Proving Temple's hypothesis for ¹Ag, ³B₂u and ¹B₂u in He₂H₂⁴⁺ (60° rhombus, R = 2.5 bohr)

Two electrons move in the continuum around fixed nuclei: H(1), He(1), H(2) and He(2) go round a rhombus of side R, whose angle at H(1) is 60°, where R = 2.5. In atomic units Ĥ = h₁ + h₂ + 1/r₁₂, with h = −∇²/2 − 1/r_H(1) − 2/r_He(1) − 1/r_H(2) − 2/r_He(2). Energies omit the nuclear repulsion, 4·2/2.5 + 4/2.5 + 1/4.33 ≈ 5.031. The point group is D2h, with H(1) at (2.17, 0, 0), He(1) at (0, 1.25, 0), H(2) at (−2.17, 0, 0) and He(2) at (0, −1.25, 0). In each of the sectors ¹Ag (totally symmetric), ³B₂u (transforming like y) and ¹B₂u, the levels are E₀ ≤ E₁ ≤ …, with each multiplet counted once. How much repulsion must a bound on E₁ keep for Temple's inequality to bound E₀?

Bounds are rounded outwards (lower ones and ρ down, upper ones up). Gaps and widths come from the printed numbers, and the gaps are rounded up.

For a normalized ψ of K symmetrized correlated Gaussians, λ = ⟨Ĥ⟩ is an upper bound and r = (Ĥ − λ)ψ is the residual. If λ < ρ ≤ E₁, then (Ĥ − E₀)(Ĥ − ρ) ≥ 0, which gives Temple's E₀ ≥ λ − ‖r‖²/(ρ − λ). Even with half its kinetic energy, h is certified to stay above −6.7. So with T the electrons' kinetic energy and any s > 0, Ĥ + c ≥ (T + s)/2 for c = 13.4 + s/2. Dividing the product by Ĥ + c discounts the residual's short wavelengths, and gives the weighted bound E₀ ≥ λ − μ(ρ + c)/(ρ − λ) for a certified μ ≥ 2⟨r|(T + s)⁻¹|r⟩. Both norms are rounded up far enough to cover the rounding of λ.

The states of h below −0.88 are counted by the eigenvalues above 1 of its Birman–Schwinger kernel. Expanding that in 2024 Sturmians, with a bound on the rest, shows that eigenvalue number 28 is at most 0.98, so there are only 27: 7×ag + 5×b₂u + 4×b₃u + 4×b₁u + 2×b₁g + 2×b₃g + 2×b₂g + au. Gaussian orbitals |i⟩ approximate those, and b₃u + 2×b₂u + 2×ag + b₁g + b₂g + b₃g more, marked °, allow for correlation. Bounds on their residuals prove h ≥ Σ eᵢ|i⟩⟨i| − 0.88(1 − P), where P projects on all 35. These are the main ones used below, with their radius about the centre of charge, their mean inverse distance from each kind of centre (which shows where they sit) and their e:

orbital | √⟨r²⟩ | ⟨1/r_H(1)⟩ | ⟨1/r_He(1)⟩ | e
1ag | 1.38 | 0.42 | 1.15 | −3.732
1b₂u | 1.49 | 0.40 | 1.26 | −3.510
1b₃u | 2.06 | 0.66 | 0.49 | −2.415
2ag | 2.09 | 0.66 | 0.61 | −2.264
3ag | 2.3 | 0.45 | 0.56 | −1.849
1b₁g | 2.4 | 0.41 | 0.50 | −1.702
2b₂u | 3.0 | 0.33 | 0.48 | −1.553
3b₂u | 3.1 | 0.37 | 0.41 | −1.207
5ag | 3.6 | 0.31 | 0.40 | −1.175
5b₂u | 5.1 | 0.22 | 0.28 | −0.912
6b₂u° | 2.5 | 0.37 | 0.81 | −0.595
7b₂u° | 3.3 | 0.34 | 0.98 | −0.266

Without repulsion a configuration has its bare energy, the sum of its e. A state with an electron outside P is only known to lie above −3.732 − 0.88 = −4.612, a ceiling on every bound from these orbitals. Bazley's projection restores part of the repulsion: by Cauchy–Schwarz, 1/r₁₂ is at least the operator that is (Q r₁₂ Q)⁻¹ on a set Q of configurations and 0 elsewhere, so that replacement lowers every level. A bound is set either by an eigenvalue of the matrix inside Q or by something left outside. Q starts from the lowest two configurations. Each later step adds the lowest one outside if that holds the bound down, and otherwise the one that gains most at that step. The first few give a certificate: with their bare energies D on a diagonal and a rounded matrix M ≥ Q r₁₂ Q, completing squares in D + M⁻¹ − x leaves as many negative ones as there are eigenvalues below x. That is done with the exact M⁻¹ and shown rounded, without terms under 0.0005, and rounding M and x can leave it a little below the table's row for the same configurations. The conclusions use each table's last row, and not these short certificates. Each table also shows how far below λ the two bounds on E₀ fall with that ρ, rounded up.

¹Ag has 9·10/2 (ag⊗ag) + 7·8/2 (b₂u⊗b₂u) + 5·6/2 (b₃u⊗b₃u) + 4·5/2 (b₁u⊗b₁u) + 3·4/2 (b₁g⊗b₁g) + 3·4/2 (b₃g⊗b₃g) + 3·4/2 (b₂g⊗b₂g) + 1·2/2 (au⊗au) = 117 configurations. With K = 256 (120 s), λ = −6.87413967, ‖r‖² = 0.0657, s = 2, c = 14.4 and μ = 8.53×10⁻⁷.

added to Q | its bare energy | ρ set by | ρ | ρ − λ | Temple gap | weighted gap
nothing |  | (1b₂u)² | −7.020 | −0.14586033 | no bound | no bound
(1ag)² | −3.732 − 3.732 = −7.464 | Q's matrix | −6.893 | −0.01886033 | no bound | no bound
(1b₂u)² | −3.510 − 3.510 = −7.020 | Q's matrix | −6.257 | 0.61713967 | 0.107 | 0.00001126
1b₂u 2b₂u | −3.510 − 1.553 = −5.063 | Q's matrix | −6.245 | 0.62913967 | 0.105 | 0.00001106
1ag 2ag | −3.732 − 2.264 = −5.996 | Q's matrix | −6.233 | 0.64113967 | 0.103 | 0.00001087
1b₂u 7b₂u° | −3.510 − 0.266 = −3.776 | Q's matrix | −6.227 | 0.64713967 | 0.102 | 0.00001078
1b₂u 5b₂u | −3.510 − 0.912 = −4.422 | Q's matrix | −6.220 | 0.65413967 | 0.101 | 0.00001067
all 117 |  | Q's matrix | −6.161 | 0.71313967 | 0.0922 | 0.00000986

In this order it takes two configurations to lift ρ above λ. For the first three, with x = −6.246:

rows of M | rows of M⁻¹, to four decimals | diagonal of D + M⁻¹ − x
1.752  −0.703  0.002 | 0.6759  0.2620  0.0267 | −0.5421
−0.703  1.846  −0.320 | 0.2620  0.6532  0.0674 | −0.1208
0.002  −0.320  3.093 | 0.0267  0.0674  0.3303 | 1.5133

The quadratic form is about 1.513(v₃ + 0.018v₁ + 0.045v₂)² − 0.543(v₁ − 0.481v₂)² + 0.0016v₂². Outside Q nothing is below 1ag 2ag at −5.996, so E₁ ≥ −6.246, against the table's −6.245.

³B₂u has 9·7 (ag⊗b₂u) + 5·3 (b₃u⊗b₁g) + 4·3 (b₁u⊗b₃g) + 3·1 (b₂g⊗au) = 93 configurations. With K = 128 (33 s), λ = −6.8114130, ‖r‖² = 0.0887, s = 5, c = 15.9 and μ = 1.72×10⁻⁶.

added to Q | its bare energy | ρ set by | ρ | ρ − λ | Temple gap | weighted gap
nothing |  | 1b₂u 2ag | −5.774 | 1.0374130 | 0.0856 | 0.0000168
1ag 1b₂u | −3.732 − 3.510 = −7.242 | 1b₂u 2ag | −5.774 | 1.0374130 | 0.0856 | 0.0000168
1b₂u 2ag | −3.510 − 2.264 = −5.774 | Q's matrix | −5.372 | 1.4394130 | 0.0617 | 0.0000126
1b₂u 5ag | −3.510 − 1.175 = −4.685 | Q's matrix | −5.368 | 1.4434130 | 0.0615 | 0.0000126
1ag 3b₂u | −3.732 − 1.207 = −4.939 | Q's matrix | −5.366 | 1.4454130 | 0.0614 | 0.0000126
1ag 6b₂u° | −3.732 − 0.595 = −4.327 | Q's matrix | −5.364 | 1.4474130 | 0.0613 | 0.0000126
1b₃u 1b₁g | −2.415 − 1.702 = −4.117 | Q's matrix | −5.362 | 1.4494130 | 0.0612 | 0.0000126
all 93 |  | Q's matrix | −5.350 | 1.4614130 | 0.0607 | 0.0000125

Dropping the repulsion already gives ρ > λ. For the first three, with x = −5.37:

rows of M | rows of M⁻¹, to four decimals | diagonal of D + M⁻¹ − x
2.52  −0.20  −0.03 | 0.3995  0.0327  0.0063 | −1.4725
−0.20  2.51  −0.34 | 0.0327  0.4061  0.0377 | 0.0021
−0.03  −0.34  3.69 | 0.0063  0.0377  0.2745 | 0.9595

The quadratic form is about −1.473(v₁ − 0.022v₂ − 0.004v₃)² + 0.960(v₃ + 0.039v₂)² + 0.0013v₂². Outside Q nothing is below 1b₂u 3ag at −5.359, so E₁ ≥ −5.37, against the table's −5.368.

¹B₂u has 9·7 (ag⊗b₂u) + 5·3 (b₃u⊗b₁g) + 4·3 (b₁u⊗b₃g) + 3·1 (b₂g⊗au) = 93 configurations. With K = 256 (140 s), λ = −6.1494472, ‖r‖² = 0.0596, s = 5, c = 15.9 and μ = 1.11×10⁻⁶.

added to Q | its bare energy | ρ set by | ρ | ρ − λ | Temple gap | weighted gap
nothing |  | 1b₂u 2ag | −5.774 | 0.3754472 | 0.159 | 0.0000300
1ag 1b₂u | −3.732 − 3.510 = −7.242 | 1b₂u 2ag | −5.774 | 0.3754472 | 0.159 | 0.0000300
1b₂u 2ag | −3.510 − 2.264 = −5.774 | 1b₂u 3ag | −5.359 | 0.7904472 | 0.0755 | 0.0000149
1b₂u 3ag | −3.510 − 1.849 = −5.359 | Q's matrix | −5.313 | 0.8364472 | 0.0713 | 0.0000141
1b₂u 5ag | −3.510 − 1.175 = −4.685 | Q's matrix | −5.305 | 0.8444472 | 0.0706 | 0.0000140
1ag 6b₂u° | −3.732 − 0.595 = −4.327 | Q's matrix | −5.302 | 0.8474472 | 0.0704 | 0.0000139
1ag 3b₂u | −3.732 − 1.207 = −4.939 | Q's matrix | −5.298 | 0.8514472 | 0.0700 | 0.0000139
all 93 |  | Q's matrix | −5.276 | 0.8734472 | 0.0683 | 0.0000136

Dropping the repulsion already gives ρ > λ. For the first three, with x = −5.314:

rows of M | rows of M⁻¹, to four decimals | diagonal of D + M⁻¹ − x
1.103  −0.303  −0.030 | 0.9432  0.1296  0.0345 | −0.9848
−0.303  2.315  −0.416 | 0.1296  0.4638  0.0826 | 0.0038
−0.030  −0.416  2.383 | 0.0345  0.0826  0.4345 | 0.3895

The quadratic form is about −0.985(v₁ − 0.132v₂ − 0.035v₃)² + 0.391(v₃ + 0.223v₂)² + 0.0014v₂². Outside Q nothing is below 1ag 2b₂u at −5.285, so E₁ ≥ −5.314, against the table's −5.313.

Below, E₀ is enclosed by λ and the smallest gap. Separate Ritz calculations bound E₁ from above. The width of E₀'s enclosure is given relative to the ionization energy (the ion's ground energy, from a separate trial function, less this level's upper bound: −3.729 + 6.874 = 3.145 for ¹Ag, −3.729 + 6.811 = 3.082 for ³B₂u, −3.729 + 6.149 = 2.420 for ¹B₂u).

sector | leading configurations of E₀ → E₁ (uncertified) | E₀ | width | E₁ | E₁ − E₀
¹Ag | (1ag)² (76%) → (1b₂u)² (68%) | [−6.87414953, −6.87413967] | 0.00031% | [−6.161, −6.084] | [0.713, 0.791]
³B₂u | 1ag 1b₂u (over 99%) → 1b₂u 2ag (96%) | [−6.8114255, −6.8114130] | 0.00041% | [−5.35, −5.333] | [1.461, 1.479]
¹B₂u | 1ag 1b₂u (92%) → 1b₂u 2ag (80%) | [−6.1494608, −6.1494472] | 0.00056% | [−5.276, −5.239] | [0.873, 0.911]

The second Ritz value of ψ's Gaussians, −5.328 in ³B₂u, is above E₁ and would be a false ρ. The lowest triplet is ³B₂u, as the same methods give ³B₃u ≥ −5.710, ³Ag ≥ −5.552, ³B₁g ≥ −5.487 and at least −5.331 in every other sector.